Four bosons on a ring with two barriers

Four bosons (ħ = m = 1) move in the continuum on a ring of circumference 6, with −3 ≤ x ≤ 3, in the potential v(x) = χ[−1.5, −0.5] + χ[0.5, 1.5], where χ is 1 on its interval and 0 elsewhere. They have the Gaussian repulsion w(r) = 4 exp(−4r²) along the chord r = (6/π)|sin(πΔx/6)|. E is the lowest level without flux. What does a flux Φ of half a quantum do?

Bounds, including those on one-particle levels, are rounded outwards (lower ones down, upper ones up). Gaps come from the printed numbers.

The lowest one-particle levels are:
Φ | orbital | free wavenumber | energy to first order in v | certified at least
0 | 1 | 0 | 0 + 0.333 | 0.215
0 | 2, 3 | ±(1/3)π | 0.548 + 0.333 ± 0.138 | 0.808, 0.928
0 | 4, 5 | ±(2/3)π | 2.193 + 0.333 ± 0.069 | 2.452, 2.664
½ | 1, 2 | ±(1/6)π | 0.137 + 0.333 ± 0.159 | 0.250, 0.578
Dropping w gives E ≥ 4 × 0.215 = 0.860.

A preliminary trial state gives E ≤ 3.41. Bazley's inequality w ≥ P[P(w + c)⁻¹P]⁻¹P − c holds for any projection P and shift c > 0. If P keeps the orbital products with energy under the cutoff 3.41 + 6c, all others stay at or above 3.41, and a finite matrix gives the bound. Projected singly, the pairs in the orbitals (1,1,1,1), even or odd under exchange, would trade means for harmonic means:
pair | number | ⟨w⟩ | 1/⟨1/(w + 0.3)⟩ − 0.3
(1,1) even | 6 | 0.911 | 0.185
First order is about 0.860 + 6 × 0.911 ≈ 6.326. The cutoff 5.21 keeps 31 states and gives 2.312. The best trial state's main configurations in the first eight orbitals have these uncertified weights.
orbitals | energy | in that matrix's lowest state | in the best trial state
(1,1,1,2) | 3 × 0.215 + 0.808 = 1.453 | 0.3972 | 0.4327
(1,1,1,1) | 4 × 0.215 = 0.860 | 0.5453 | 0.3398
(1,1,3,3) | 2 × 0.215 + 2 × 0.928 = 2.286 | 0.0226 | 0.0549
(1,2,3,3) | 0.215 + 0.808 + 2 × 0.928 = 2.879 | 0.0129 | 0.0484
(1,2,2,2) | 0.215 + 3 × 0.808 = 2.639 | 0.0055 | 0.0220
(1,1,2,4) | 2 × 0.215 + 0.808 + 2.452 = 3.690 | 0.0045 | 0.0188
(1,1,4,4) | 2 × 0.215 + 2 × 2.452 = 5.334 | left out | 0.0124
all others | – | 0.0120 | 0.0710

Rayleigh–Ritz gives upper bounds, and gaps are relative to w's effect, 2.48.
c | cutoff | states | lower | upper | gap | time
0.3 | 5.21 | 31 | 2.31 | 3.69 | 56% | 30 ms
1 | 9.41 | 99 | 3.11 | 3.42 | 13% | 30 ms
2 | 15.41 | 248 | 3.292 | 3.348 | 2.3% | 60 ms
5 | 33.41 | 1091 | 3.33676 | 3.33742 | 0.027% | 0.53 s
At the fixed cutoff 15.41, c = 0.1 gives 3.054, c = 1 gives 3.258, c = 2 gives 3.292 and c = 2.2 gives only the omitted states' 15.41 − 6 × 2.2 = 2.21. Altogether 3.33676 ≤ E ≤ 3.33742.

The same method encloses the other state.
state | bound without w | main orbitals and weight | lower | upper | minus E
lowest level at Φ = ½ | 1.000 | (1,1,1,2), 44% | 3.77495 | 3.77569 | [0.43753, 0.43893]
The flux raises the ground state by between 0.43753 and 0.43893.

Other repulsions give:
w | ground state at Φ = 0 | at Φ = ½ | shift
0.4 exp(−4r²) | [1.32405, 1.32476] | [1.6167, 1.6180] | [0.29194, 0.29395]
exp(−4r²) | [1.8177, 1.8202] | [2.2378, 2.2406] | [0.4176, 0.4229]
2 exp(−4r²) | [2.4292, 2.4350] | [2.8585, 2.8649] | [0.4235, 0.4357]
6 exp(−4r²) | [3.9991, 4.0071] | [4.4374, 4.4458] | [0.4303, 0.4467]